Which of these steps are valid? Checking proposed lower bounds for the ²P energy of Cu²⁴⁺

In Cu²⁴⁺, N = 5 electrons move around a fixed nucleus of charge Z = 29. In atomic units their nonrelativistic Hamiltonian is H = Σ h_i + Σ 1/r_ij, with h = −½∇² − Z/r and the second sum over the 10 pairs. We bound E, the lowest energy with total spin S = 1/2, orbital angular momentum L = 1 and even parity, in the continuum and not just in a basis set. H conserves those and the z components of S and L, so we fix them all. States and levels of H always mean those of this sector. Working is shown rounded, but the final bounds have been verified in interval arithmetic from the exact integrals. Bounds on E are rounded outwards, and other bounds may be too. Some working uses unrounded values, so its last digits may not match, and a number printed as zero may only be small.

Shells and pairs
The levels of h are −Z²/2n², which is −420.5 for the K shell (1s) and −105.125 for the L shell (2s and 2p). Call everything orthogonal to them external, or X. There h ≥ −Z²/18 = −46.7. The lowest occupation of the shells is K²L³, with a one-electron energy of −(11/8)Z² = −1156.375. Its only ²P term comes from the configuration 1s² 2s 2p². Call it Φ. Here are the hydrogenic pair states, with the mean number of pairs that Φ has in each.
pair | number | ⟨r₁₂⟩ | ⟨1/r₁₂⟩
1s² ¹S | 1 | 0.07543 | 18.12
1s2s ¹S | 1/2 | 0.2128 | 6.723
1s2s ³S | 3/2 | 0.2159 | 5.450
1s2p ¹P° | 1 | 0.1761 | 7.536
1s2p ³P° | 3 | 0.1856 | 6.546
2s² ¹S | 0 | 0.2919 | 4.361
2s2p ¹P° | 3/2 | 0.2320 | 5.551
2s2p ³P° | 1/2 | 0.3071 | 3.852
2p² ¹S | 0 | 0.2356 | 6.287
2p² ³P | 1 | 0.2489 | 4.758
2p² ¹D | 0 | 0.2436 | 5.370
The pairs 2s² ¹S and 2p² ¹S have the same symmetry. The element between them is 0.06509 for r₁₂.

The upper bound
Summed over the pairs, the repulsion is 18.12 + (1/2)·6.723 + (3/2)·5.450 + 7.536 + 3·6.546 + (3/2)·5.551 + (1/2)·3.852 + 4.758 = 71.8, so the hydrogenic state has the energy −1084.5. With Z − q in place of Z in its orbitals, it has −(11/8)(Z² − q²) + 2.477(Z − q). That is least at q = 0.901, and gives E ≤ −1085.6. Hydrogenic orbitals with the separate charges 28.6 for 1s, 27.5 for 2s and 26.8 for 2p, made orthogonal in order of n, give E ≤ −1086.3.

A valid lower bound to start from
Bazley's inequality says that 1/r₁₂ ≥ Π(Π r₁₂ Π)⁻¹Π for any projector Π on pair states. For each pair we may choose Π according to where the other electrons are, since that commutes with everything that acts on the pair. Take Π to project on the KK, KL or LL pair states, whichever makes the number of K electrons 2. The resulting Hamiltonian conserves the occupation of the shells. With two K electrons, each pair within the K and L shells keeps a repulsion of 1/⟨r₁₂⟩. The exception is 2s² ¹S with 2p² ¹S, whose 2 × 2 matrix has to be inverted. That gives them 3.651 and 4.523, with −1.009 between them. All other pairs keep nothing.

Φ keeps a repulsion of 13.26 + (1/2)·4.700 + (3/2)·4.631 + 5.677 + 3·5.389 + (3/2)·4.311 + (1/2)·3.256 + 4.017 = 56.5, which gives an energy of −1099.9. Each other occupation that occurs in the sector has a floor under its energy.
occupation | one-electron energy ≥ | lowest term | repulsion kept | floor
K²L²X | −1098.0 | 1s² 2s² with 1s² 2p² ¹S | 35.3 | −1062.7
K²LX² | −1039.6 | 1s² 2s ²S | 22.6 | −1017.0
Of the remaining occupations that symmetry doesn't rule out, K²X³ has the lowest floor, −967.9.
So −1099.9 ≤ E ≤ −1086.3. Here, as exercises, are some proposals for other steps that a proof might take. We set them knowing the answers, and any of them may be wrong on purpose. An operator inequality has to hold in every state, so one test function can refute it, but only an argument can confirm it.

Proposal 1
Use Onsager's inequality, Σ 1/r_ij ≥ Σ (w∗σ)(r_i) − ½∫σ(w∗σ) − Nw(0)/2 for any charge σ, with w(r) = 1/r for r > 0.07, and (3 − r²/0.07²)/0.14 within.
Check: This w is at most 1/r. The argument also needs the w-energy of the electrons minus σ to be nonnegative, so the Fourier transform of w must be nonnegative. This w is the potential of a charged ball, with the transform (4π/k²)·3(sin u − u cos u)/u³, where u = 0.07k. That is negative at k = 86, so the argument is false.

Proposal 2
For the pair state ψ = 2s2p ³P°, use 1/r₁₂ ≥ w|ψ⟩⟨ψ| with w = 1/(⟨r₁⟩ + ⟨r₂⟩), from the orbitals' mean radii.
Check: Here w = 1/(0.2069 + 0.1724) = 2.64. The sharpest test is the function f = r₁₂ψ, for which the left side is ⟨f|1/r₁₂|f⟩ = ⟨r₁₂⟩ = 0.307 and the right side is w⟨r₁₂⟩² = 0.249. So the step is valid, and follows from Bazley's inequality, which keeps 1/0.3071 = 3.26.

Proposal 3
Use Temple's inequality, E ≥ μ − σ²/(β − μ), where μ and σ² are the mean and variance of H in Φ. For the second level β, take the one-electron energy of K²L²X.
Check: Here μ = −1084.5 and σ² = 505. With β = −1098.0, the formula gives −1047.0. The inequality needs β to be above μ, and no higher than the true second level. The second condition holds, since the repulsion is positive. But the first fails, and the result is above our upper bound, so the step is false. A better β is available. What we have proved is that H is at least −1062.8 on the sector's states orthogonal to Φ, so by the min-max principle its second level is at least that. With that β, Temple's inequality gives E ≥ −1107.7.

Proposal 4
For ψ = 1s² ¹S, raise Bazley's inequality to the power 2, which gives 1/r₁₂² ≥ |ψ⟩⟨ψ|/⟨r₁₂⟩².
Check: Powers above 1 needn't preserve an inequality between operators that don't commute. Test it on f = r₁₂²ψ. The left side is ⟨r₁₂²⟩ = 0.00713, and the right side is 0.00713²/0.0754² = 0.00895. So the step is false. The largest valid coefficient is 1/⟨r₁₂²⟩ = 140.

Proposal 5
Pay for the singularity with Hardy's inequality. For singlet pairs such as 1s2s ¹S, use −½∇₁² − ½∇₂² ≥ 0.5/r₁₂².
Check: The pair's kinetic energy is that of its centre of mass, which can be as small as we like, plus −∇² in the relative position. A singlet's relative motion has even angular momentum, at least l = 0. Writing its radial function as y(log r)/√r turns ⟨−∇² − c/r²⟩ into ∫[y′² + ((l + ½)² − c)y²], and y can vary as slowly as we like. So the limit is c = 0.25, and the step is false. That pair state alone wouldn't have told us, as its two sides are 525.625 and 57.6.

Proposal 6
Let the pair state ψ = 2p² ³P keep more, at the price of an attraction in every other pair state: 1/r₁₂ ≥ 4.09|ψ⟩⟨ψ| − κ(1 − |ψ⟩⟨ψ|), with κ = 2.
Check: This gives up 4.758 − 4.09 = 0.668 in ψ. Test it on f = [1 + c(r₁₂ − ⟨r₁₂⟩)]ψ, which keeps the electrons further apart and has ⟨ψ|f⟩ = 1. With u = ⟨r₁₂⟩⟨1/r₁₂⟩ − 1 = 0.184, its repulsion is ⟨1/r₁₂⟩ − 2cu + c²u⟨r₁₂⟩, and its weight outside ψ is c² times the variance of r₁₂, which is 0.00938. At the worst c, 2.85, we find that ψ must give up at least 0.184²/(0.184·0.249 + 2·0.00938) = 0.526. The step passes that test, but a test is no proof. For a sufficient condition, the Schur complement shows that it is enough to give up 1/(1/Δ + κ/σ²), where Δ = ⟨1/r₁₂⟩ − 1/⟨r₁₂⟩ = 0.740 and σ² = 5.40 is the variance of 1/r₁₂. That comes to 0.581, so the step is valid.

Proposal 7
Raise the floor under external d electrons. Count the d orbitals χ with radial part r² exp(−5.3r) along with the K and L shells. Then every d orbital orthogonal to all of these has ⟨h⟩ ≥ −37.1.
Check: χ has the weight 0.536 in 3d, at −46.7, and 0.459 in 4d, at −26.3. The combination of those two that is orthogonal to χ has ⟨h⟩ = −(0.459·46.7 + 0.536·26.3)/0.995 = −35.7. In the other direction, an orbital orthogonal to χ has a weight of at most 1 − 0.536 in 3d, and the rest is at −26.3 or above. So ⟨h⟩ ≥ −35.8 is valid, and so is the step.

Proposal 8
Suppose that an outer electron feels the screening potential 2.8/(r + 0.078). Make its levels exactly solvable, with 2.8/(r + 0.078) ≥ 1.1/r − 0.051/r².
Check: Multiplied by r²(r + 0.078), this says that 1.70r² − 0.0348r + 0.00398 ≥ 0. That needs 0.0348 to be at most 2√(1.70·0.00398) = 0.164. So the step is valid. The last term lowers (l + ½)² by 0.102, to 2.15 for l = 1. So the 2p level is at least −(29 − 1.1)²/2(0.5 + √2.15)², or −101.